Building the Kantorovich potential of three electrons on 10 sites of a face-centred cubic lattice

A finite lattice model has three electrons, at most one per site. With coordinates in units of 1/√2, the sites are A (2,0,0), B (1,0,1), C (3,0,1), D (2,1,1), E (0,0,2), F (1,1,2), G (3,1,2), H (1,0,3), J (2,1,3), K (1,2,3). The Coulomb pair energy 100/r is rounded to w = 100, 71, 58, 50, 45, 41, 38 at squared distances r² = 1, 2, 3, 4, 5, 6, 7. The mean occupations are ρ = A 0.2, B 0.4, C 0.2, D 0.4, E 0.2, F 0.6, G 0.2, H 0.2, J 0.4, K 0.2. A plan is a mixture of configurations (lists of occupied sites) with these means, and V is the least mean repulsion of any plan. No quantum state with these occupations has less.

The pair energies are
    B   C   D   E   F   G   H   J   K
A 100 100 100  50  58  58  45  45  38
B      71 100 100 100  58  71  58  50
C         100  45  58 100  50  58  41
D              58 100 100  58  71  58
E                 100  45 100  58  58
F                      71 100 100 100
G                          58 100  58
H                             100  71
J                                 100

Given any potential u on the sites, call a configuration's repulsion minus its sum of u its net energy. If c is the lowest of the 120 net energies, averaging gives V ≥ c + Σ u_i ρ_i. Start from the potential of ρ less the one unit of charge nearest the site (its own first), rounded: u = A 111, B 153, C 114, D 163, E 126, F 177, G 130, H 136, J 144, K 116. The lowest is DEJ, with c = 187 − 163 − 126 − 144 = −246, so V ≥ −246 + 436.8 = 190.8.

If every lowest configuration has at most k electrons in a set S, but ρ(S) > k, raising u on S by δ gains δ(ρ(S) − k), until a fuller configuration ties. Each step scans many sets for an S with a large gain. It lists the configurations that are lowest, then one that ties with them soonest and its present net energy.
1. S = ABCDF has ρ = 1.8 but gets 1 from DEJ. AFG has 2 there, at 187 − 111 − 177 − 130 = −231, so δ = 15. Now u = (126, 168, 129, 178, 126, 192, 130, 136, 144, 116), c = −261, V ≥ 202.8.
2. S = HK has ρ = 0.4 but gets none from AFG, BDJ, BFG, DEJ. BDK has 1 there, at 208 − 168 − 178 − 116 = −254, so δ = 7. Now u = (126, 168, 129, 178, 126, 192, 130, 143, 144, 123), c = −261, V ≥ 205.6.
3. S = FHJK has ρ = 1.4 but gets 1 from AFG, BDJ, BDK, BFG, DEJ. AFJ has 2 there, at 203 − 126 − 192 − 144 = −259, so δ = 2. Now u = (126, 168, 129, 178, 126, 194, 130, 145, 146, 125), c = −263, V ≥ 206.4.
4. S = CH has ρ = 0.4 but gets none from AFG, AFJ, BDJ, BDK, BFG, DEJ. AFH has 1 there, at 203 − 126 − 194 − 145 = −262, so δ = 1. Now u = (126, 168, 130, 178, 126, 194, 130, 146, 146, 125), c = −263, V ≥ 206.8.
5. S = CGHJK has ρ = 1.2 but gets 1 from AFG, AFH, AFJ, BCF, BDH, BDJ, BDK, BFG, DEJ. CFH has 2 there, at 208 − 130 − 194 − 146 = −262, so δ = 1. Now u = (126, 168, 131, 178, 126, 194, 131, 147, 147, 126), c = −264, V ≥ 207.

The lowest configurations can now be mixed into ρ, and such a plan attains the bound:
probability | configuration | repulsion | sum of u
0.2 | AFJ | 58 + 45 + 100 = 203 | 467
0.2 | BDK | 100 + 50 + 58 = 208 | 472
0.2 | BFG | 100 + 58 + 71 = 229 | 493
0.2 | CFH | 58 + 50 + 100 = 208 | 472
0.2 | DEJ | 58 + 71 + 58 = 187 | 451
Hence V = 0.2·203 + 0.2·208 + 0.2·229 + 0.2·208 + 0.2·187 = 207, which is 107.56 below the mean field, Σ_{i<j} w_ij ρ_i ρ_j = 314.56. Relative to that 107.56, the gap was 15% initially, 3.9% after step 1, 0.56% after step 3 and 0.19% after step 4.

Since c doesn't depend on ρ, the same u is a tangent bound for every other density:
charge moved | tangent bound | exact | an optimal plan
0.2 from A to B | 207 + 0.2·42 = 215.4 | 218 | 0.2 BDK + 0.2 BFG + 0.2 BFJ + 0.2 CFH + 0.2 DEJ
0.2 from A to G | 207 + 0.2·5 = 208 | 209.6 | 0.4 BFG + 0.2 CFJ + 0.2 DEJ + 0.2 DHK
0.4 from B to C | 207 − 0.4·37 = 192.2 | 199.4 | 0.2 AFG + 0.2 CDK + 0.2 CFH + 0.2 CFJ + 0.2 DEJ
0.4 from B to D | 207 + 0.4·10 = 211 | 218 | 0.2 AFG + 0.2 CDF + 0.2 DEJ + 0.2 DFJ + 0.2 DHK